Error bounds on the Sc–H midpoint density in ScH₃

ScH₃ is trigonal planar, in the yz plane with one bond along z. It has Sc–H = 1.81 Å. Ĥ is the Coulomb Hamiltonian of 6 electrons (18 more are frozen) in 9 orbitals: 4a₁′² 3e′⁴ of Hartree–Fock (RHF) in def2-TZVP, and the 6 virtual combinations closest to the MINAO space. Its rounded integrals define a finite-basis problem, not the continuum one. Energies are in mEh, with totals counted from E(RHF) = −761.447 Eh. The Fock levels are 4a₁′ −440 (62% on H), 3e′ −395 (82% on H), 5a₁′ 53 (99% on Sc), 1e″ 105 (100% on Sc), 4e′ 170 (83% on Sc) and 6a₁′ 318 (65% on Sc). Percentages are uncertified weights of orbitals on sets of like atoms and, below, of vectors in excitations i → a of the RHF determinant (only the largest are listed).

ψ is the lowest of 690 ¹A₁ states (in C₂v), and A is the Sc–H midpoint density, the density of all electrons halfway between those nuclei, averaged over the 3 such bonds (in a₀⁻³). Operators are projected on these states. Enclose ⟨A⟩ in ψ from the means E, a and standard deviations σ, Δ of Ĥ, A in trial states φ: Ritz vectors in the Hartree–Fock determinant's Krylov spaces. A sharp floor under the second level may be used. Bounds are rounded outwards. Widths are taken from the printed bounds; other table entries, intermediate steps and diagnostics use unrounded values.

As an exception, ratios quoted in the text come from the printed numbers. Bounds on sin θ and the margin after ± are rounded up, and the worst-case cos θ down.

The one-electron matrix of A has the rounded eigenvalues 0 (×6), 0.0169, 0.0226 (×2), and the frozen electrons add 0.0643. Filling the unrounded ones from either end with 3 pairs gives A₋ = 0.064 ≤ A ≤ A₊ = 0.189. Shell by shell, RHF gives 0.064300 (frozen electrons) + 2×0.006243 (4a₁′) + 4×0.006918 (3e′) ≈ 0.10446. The determinant's Δ² = 4×0.0104² (3e′ → 4e′) + 2×0.00645² (4a₁′ → 5a₁′) + 2×0.00501² (4a₁′ → 6a₁′) ≈ 0.0238², and its σ² = 124² is 28% 3e′² → 4e′², 24% 4a₁′ 3e′ → 4e′ 6a₁′ and 17% 3e′² → 6a₁′². The second ¹A₁ level (91% 3e′ → 5a₁′), rounded down, is β = 136. A verified Cholesky factorization of Ĥ − β plus a rank-one term proves that only ψ lies below it (this step needs the whole matrix, and is not timed below).

Write ψ = φ cos θ + χ sin θ, with χ ⊥ φ. Any admixture of levels above β adds to the spread of φ's energy, so (Temple, Eckart) tan θ ≤ σ/(β − E), which for Krylov 2 is 38.22/(136 + 15.3): at worst, sin θ = 0.245 and cos θ = 0.9695. If B ⪰ 0 has mean b in φ, Cauchy–Schwarz gives ⟨B⟩ ≥ ⟨ψ|B|φ⟩²/b ≥ (b cos θ − Δ sin θ)²/b for a positive bracket (Weinhold). Here a = 0.1045 and Δ = 0.02185. For B = A − 0.064 the bracket is 0.0405×0.9695 − 0.02185×0.245 = 0.0339, so ⟨A⟩ ≥ 0.064 + 0.0339²/0.0405 ≈ 0.092. For B = 0.189 − A the bracket is 0.0845×0.9695 − 0.02185×0.245 = 0.0766, so ⟨A⟩ ≤ 0.189 − 0.0766²/0.0845 ≈ 0.120. Without Δ, the bound a ± (A₊ − A₋) sin θ = 0.1045 ± 0.0307 is 2.2 times as wide.

The same steps for each trial state, with the milliseconds taken to find it, give:
φ | dimension | ms | E | σ | a | Δ | sin θ ≤ | lower | upper
RHF | 1 | <0.1 | 0.0 | 124 | 0.1045 | 0.0238 | 0.676 | 0.068 | 0.164
Krylov 2 | 2 | 1 | −15.3 | 38.2 | 0.1045 | 0.0218 | 0.245 | 0.092 | 0.120
Krylov 4 | 4 | 2 | −17.2 | 17.5 | 0.1059 | 0.0214 | 0.114 | 0.100 | 0.112
Krylov 6 | 6 | 3 | −17.4 | 5.86 | 0.1065 | 0.0213 | 0.0382 | 0.1047 | 0.1083
Krylov 8 | 8 | 4 | −17.4 | 2.06 | 0.1066 | 0.0213 | 0.0135 | 0.1060 | 0.1073
Krylov 12 | 12 | 5 | −17.5 | 0.210 | 0.10666 | 0.0214 | 0.00137 | 0.10660 | 0.10672
Krylov 16 | 16 | 6 | −17.5 | 0.0454 | 0.106653 | 0.0214 | 0.000296 | 0.106640 | 0.106666

The RHF value, 0.1044571, is first excluded by Krylov 6, and Krylov 16 proves that correlation in this space raises ⟨A⟩ by 0.002182 to 0.002209 a₀⁻³. The width at Krylov 16 is 1.2% of 0.00219, the distance from RHF's 0.10446 to the uncertified true 0.10665.

Diagonalization (uncertified) gives E₀ = −17.45 and ⟨A⟩ = 0.1066519, and locates the slack. For some of the trial states, the table compares the bound on sin θ that an exact E₀ would allow with the true value, and then shows what the error χ is made of and how much it changes ⟨A⟩:
φ | E − E₀ | Eckart's √((E − E₀)/(β − E₀)) | true sin θ | χ | unsigned cosine of χ and (A − a)φ | linear term, sin 2θ ⟨χ, Aφ⟩ | ⟨A⟩ − a
Krylov 2 | 2.2 | 0.12 | 0.070 | 62% singles | 0.72 | 0.0022 | 0.0021
Krylov 4 | 0.28 | 0.043 | 0.024 | 81% singles | 0.76 | 0.00078 | 0.00078
Krylov 6 | 0.035 | 0.016 | 0.0085 | 73% singles | 0.50 | 0.00018 | 0.00018
Krylov 8 | 0.0035 | 0.0048 | 0.0024 | 52% singles | 0.12 | 1.2×10⁻⁵ | 1.2×10⁻⁵
Krylov 12 | 7.4×10⁻⁵ | 0.00070 | 0.00051 | 85% singles | 0.39 | −8.6×10⁻⁶ | −8.6×10⁻⁶

At Krylov 4, the bound on sin θ is 4.8 times the truth: it allows for an error only 153 above E₀, while the root-mean-square excitation is 727.

With Krylov 16's sin θ ≤ 0.000296, other observables are bounded too:
observable | range | RHF | a | Δ | lower | upper
quadrupole moment Θ_xx, ½Σq(3x² − r²) over all charges q, about the centre of nuclear charge (in ea₀²) | [−30.2, 15.8] | 10.0106 | 9.4863 | 4.63 | 9.4836 | 9.4891
kinetic energy, ½Σp² over the 6 active electrons (in Eh) | [4.4, 17.7] | 5.2413 | 5.3991 | 1.11 | 5.3983 | 5.3998

Varying Sc–H, with new orbitals, Krylov 16 gives:
Sc–H | β − E | σ | sin θ ≤ | range | a | Δ | lower | upper
1.60 Å | 166 | 0.0250 | 0.000150 | [0.133, 0.304] | 0.176396 | 0.0272 | 0.176387 | 0.176405
1.81 Å | 153 | 0.0454 | 0.000296 | [0.064, 0.189] | 0.106653 | 0.0214 | 0.106640 | 0.106666
2.00 Å | 134 | 0.0508 | 0.000379 | [0.0321, 0.1282] | 0.071602 | 0.0169 | 0.071588 | 0.071615
2.20 Å | 111 | 0.0638 | 0.000577 | [0.0152, 0.0901] | 0.050429 | 0.0131 | 0.050414 | 0.050445

So ⟨A⟩ falls at each step from 1.60 Å to 2.20 Å.